The best order of 5 unequal ions in a linear harmonic trap

5 classical particles move on the x axis: 1 of kind A (charge q = 1, trap energy 0.5x²), 1 of kind B (charge q = 1, trap energy x²), 1 of kind C (charge q = 2, trap energy 1.5x²) and 2 of kind D (charge q = 4, trap energy 2x²). A pair at distance r adds qq′/r. Find the order in the ground state, and enclose its energy E₀.

Bounds, including the cost of other orders, are rounded outwards (lower ones down, upper ones up), and the closest rival's energy down and its slack up. Percentages come from the printed bounds.

Clusters first. Write each trap energy as kx²/2. The k total 14, so Lagrange's identity bounds the trap energy below by Σ_pairs kk′r²/28, and each pair can be minimized alone.
pair | number | energy | best r | minimum
AB | 1 | (1/14)r² + 1/r | 1.913 | 0.7841
AC | 1 | (3/28)r² + 2/r | 2.105 | 1.4249
AD | 2 | (1/7)r² + 4/r | 2.41 | 2.4895
BC | 1 | (3/14)r² + 2/r | 1.671 | 1.7952
BD | 2 | (2/7)r² + 4/r | 1.913 | 3.1365
CD | 2 | (3/7)r² + 8/r | 2.105 | 5.6995
DD | 1 | (4/7)r² + 16/r | 2.41 | 9.9579
So E₀ ≥ 36.61. The sum of a triple's three such pair energies has the minimum (certified as below) ABC 4.255 (×1), ABD 6.688 (×2), ACD 10.159 (×2), ADD 16.002 (×1), CBD 11.356 (×2), DBD 17.028 (×1), DCD 23.033 (×1). Each pair lies in 3 triples, and dividing the total by 3 gives E₀ ≥ 38.90. The 5 clusters of 4, divided by 3, give 40.99.

In a fixed order each pair energy is convex in x′ − x, so it lies above its tangent at trial positions, a constant force qq′/r². The particles then decouple. With G the net force on one from the others, minimizing kx²/2 − Gx gives E ≥ E_trial − Σ (kx − G)²/(2k) for that whole order. Take ADBCD at −2.71, −1.35, −0.29, 0.48, 1.81. For each later particle, a row gives the distance, the pair energy and the force on that particle.
A₁ | 1.36, 2.94118, 2.1626 | 2.42, 0.41322, 0.1708 | 3.19, 0.62696, 0.1965 | 4.52, 0.88496, 0.1958
D₂ | 1.06, 3.77358, 3.56 | 1.83, 4.37158, 2.3888 | 3.16, 5.06329, 1.6023
B₃ | 0.77, 2.5974, 3.3733 | 2.1, 1.90476, 0.907
C₄ | 1.33, 6.01504, 4.5226
particle | G | kx | slack
A₁ | −2.7257 | −2.71 | 0.00012
D₂ | −5.3885 | −5.4 | 1.7×10⁻⁵
B₃ | −0.5495 | −0.58 | 0.00023
C₄ | 1.436 | 1.44 | 2.7×10⁻⁶
D₅ | 7.2277 | 7.24 | 1.9×10⁻⁵
The rows' pair energies sum to 4.86632 + 13.20845 + 4.50216 + 6.01504, and the trap adds 14.29895. The minimum for ADBCD is therefore in [42.89053, 42.89093].

trial for ADBCD | lower | upper | gap/E₀
equal spacing 1.1 from −2.6, matched to the equilibrium | 36.1 | 43.9 | 18%
equilibrium rounded to 0.1 | 42.63 | 42.93 | 0.70%
equilibrium rounded to 0.01 | 42.89053 | 42.89093 | 0.00093%
equilibrium rounded to 0.001 | 42.890822 | 42.890868 | 0.00011%
Measured from the final upper bound, the cluster bounds leave 15%, 9.3% and 4.4%.

The closest rival, ADCBD, taken at −2.73, −1.36, −0.1, 0.66, 1.79, has the unbalanced forces 0.027, −0.061, −0.074, 0.077, 0.02, so it can't go below its energy less its slack, 42.9575 − 0.0033 = 42.9542. Certifying all 30 orders (up to reflection) at their equilibria, in interval arithmetic, took 0.02 s. The table has the lowest 14 and the highest two.
rank | order | spacings | E, at least
1 | ADBCD | 1.36, 1.06, 0.77, 1.33 | 42.890862
2 | ADCBD | 1.36, 1.26, 0.77, 1.13 | 42.9571
3 | DABCD | 1.06, 0.61, 0.74, 1.31 | 43.814
4 | DACBD | 1.07, 0.78, 0.75, 1.12 | 43.827
5 | ACDBD | 1.10, 1.23, 1.01, 1.15 | 43.89
6 | ACBDD | 1.10, 0.81, 0.98, 1.62 | 44.08
7 | DBACD | 1.09, 0.57, 0.73, 1.31 | 44.10
8 | ABDCD | 0.92, 1.01, 1.22, 1.34 | 44.12
9 | ADBDC | 1.36, 1.08, 1.02, 1.28 | 44.34
10 | ABCDD | 0.91, 0.78, 1.19, 1.62 | 44.56
11 | ADCDB | 1.36, 1.27, 1.24, 1.06 | 44.75
12 | ADDBC | 1.36, 1.56, 0.98, 0.86 | 44.99
13 | CDBAD | 1.28, 0.99, 0.62, 1.06 | 45.23
14 | CADBD | 0.80, 1.02, 1.00, 1.15 | 45.34
29 | BDDAC | 1.05, 1.51, 1.02, 0.79 | 47.32
30 | BDADC | 1.04, 1.01, 1.01, 1.26 | 47.36
The first equilibrium's energy is at most 42.890863. So 42.890862 ≤ E₀ ≤ 42.890863, and the ground state is ADBCD. Any inequivalent order costs at least 0.066 more, about 0.15% of E₀.